Lowest energy at 2 flux quanta per cell in an oblique lattice with plane group p1

A spinless charge in the infinite plane has H = (−i∇ − A)² + V, with

V = 0.3 C₁ − 0.3 C₂ + 0.2 C₃
C₁ = sin x
C₂ = sin y
C₃ = sin(x − y)

The coordinates are the phases bᵢ·r of the cell's reciprocal basis, so ∇² = ∂x² + 0.5∂x∂y + 2∂y², with energies in units of ħ²b₁²/2m. Reciprocal vectors G = (h, j) have integer entries, and |G|² = h² + 0.5hj + 2j². Lengths are in units of 1/b₁. The field B = curl A is uniform, and B times the cell's area is 2π × 2. Bound the bottom E₀ of the spectrum.

Bounds are rounded outwards (lower ones down, upper ones up) unless marked ≈, and the factors exp(−X/2) and √(1 − exp(−X)) below are rounded up. Percentages come from the printed numbers.

The cell's area is 4π²/√1.9375, so B ≈ 0.4430686, and without V the Landau levels are (2n + 1)B. Term by term V ≥ −(0.3×1 + 0.3×1 + 0.2×1) = −0.8, and subdividing the cell proves V ≥ v = −0.698. Hence E₀ ≥ B + v ≥ −0.255. By the diamagnetic inequality, E₀ is also at least its value with no field, which plane waves put above −0.074. To mix the two, let K = (−i∇ − A)² ≥ B and write H = 0.7K + (0.3K + V). The bracket is at least the bottom of −0.3∇² + V, which plane waves put above −0.212. So E₀ ≥ 0.7B − 0.212 ≥ 0.098, better than either.

Let P project on the lowest Landau level. It turns a wave exp(iG·r) into exp(−X/2) times a unitary, with X = |G|²/2B. These are the waves of V and V²:

wave | G² | sum of coefficients' sizes ≤ | X | exp(−X/2) ≤
C₁ | 1 | 1 | 1.13 | 0.569
C₂ | 2 | 1 | 2.26 | 0.324
C₃ | 2.5 | 1 | 2.8212 | 0.244
C₄ = cos x | 1 | 1 | 1.13 | 0.569
C₅ = cos y | 2 | 1 | 2.26 | 0.324
C₆ = cos(x − y) | 2.5 | 1 | 2.8212 | 0.244
C₇ = cos(x + y) | 3.5 | 1 | 3.95 | 0.139
C₈ = cos 2x | 4 | 1 | 4.51 | 0.105
C₉ = cos(2x − y) | 5 | 1 | 5.64 | 0.060
C₁₀ = cos(x − 2y) | 8 | 1 | 9.03 | 0.011
C₁₁ = cos 2y | 8 | 1 | 9.03 | 0.011
C₁₂ = cos(2x − 2y) | 10 | 1 | 11.3 | 0.004

So ‖PVP‖ ≤ 0.3×0.569 + 0.3×0.324 + 0.2×0.244 = 0.3167. Each wave leaks out of the level with amplitude √(1 − exp(−X)), so the squared coupling to higher levels is at most (0.3×0.823 + 0.3×0.947 + 0.2×0.97)² ≤ 0.526. It's also at most ‖PV²P‖, and
V² = 0.11 + 0.06 C₄ + 0.06 C₅ − 0.09 C₆ + 0.09 C₇ − 0.045 C₈ − 0.06 C₉ − 0.06 C₁₀ − 0.045 C₁₁ − 0.02 C₁₂
makes that at most 0.11 + 0.06×0.569 + 0.06×0.324 + 0.09×0.244 + 0.09×0.139 + 0.045×0.105 + 0.06×0.06 + 0.06×0.011 + 0.045×0.011 + 0.02×0.004 ≤ 0.208. The two blocks of H are at least B − 0.3167 ≥ 0.1263 and 3B + v ≥ 0.6312. The 2×2 matrix with that diagonal and squared coupling 0.208 gives E₀ ≥ −0.143, which is no improvement. From above, the level's Gaussian state damps each wave by exp(−X). Centred at (3/2, 1/3)π, where C₁ ≈ −1.00, C₂ ≈ 0.87 and C₃ ≈ −0.50, it gives E₀ ≤ 0.313.

The unitaries for (1, 0) and (0, 1) commute up to exp(±2πi × 1/2), so they reduce to 2×2 clock and shift matrices, times phases exp(iθ₁) and exp(iθ₂). Now let P keep N levels. At each θ, Ritz's method gives an upper bound. Any E < (2N + 1)B + v is a lower one if no eigenvalue falls below it on subtracting [PV²P − (PVP)²]/[(2N + 1)B + v − E] (Schur). The best state's energy is stationary in θ, so a grid of half-spacing δ misses it by at most ½Σ|V(G)|(|h| + |j|)²δ² ≈ 0.700δ², an allowance that the lower bounds include.

N | (2N + 1)B + v | E₀ ≥ | E₀ ≤ | width/(B − E₀) | allowance for θ | time
1 | 0.63 | 0.086 | 0.247 | 69% | 0.00059 | 0.5 s
2 | 1.52 | 0.184 | 0.236 | 22% | 0.00059 | 0.4 s
4 | 3.29 | 0.2062 | 0.2136 | 3.1% | 6.6×10⁻⁵ | 0.7 s
8 | 6.83 | 0.20797 | 0.20814 | 0.072% | 6.6×10⁻⁵ | 0.7 s
32 | 28.10 | 0.207993 | 0.208060 | 0.029% | 6.6×10⁻⁵ | 2.3 s

So 0.207993 ≤ E₀ ≤ 0.208060, and the lattice lowers the energy by between 0.235008 and 0.235076. The table's percentages take B − E₀ as 0.235008. The lowest level's upper bound alone finds 83% of the proved 0.235008. At other fields:

flux quanta | B | E₀ | B − E₀
0 | 0 | [−0.074, −0.073] | [0.073, 0.074]
1 | 0.2215 | [0.046, 0.047] | [0.174, 0.176]
2 | 0.4430686 | [0.207993, 0.208060] | [0.235008, 0.235076]
4 | 0.8861 | [0.557, 0.558] | [0.328, 0.330]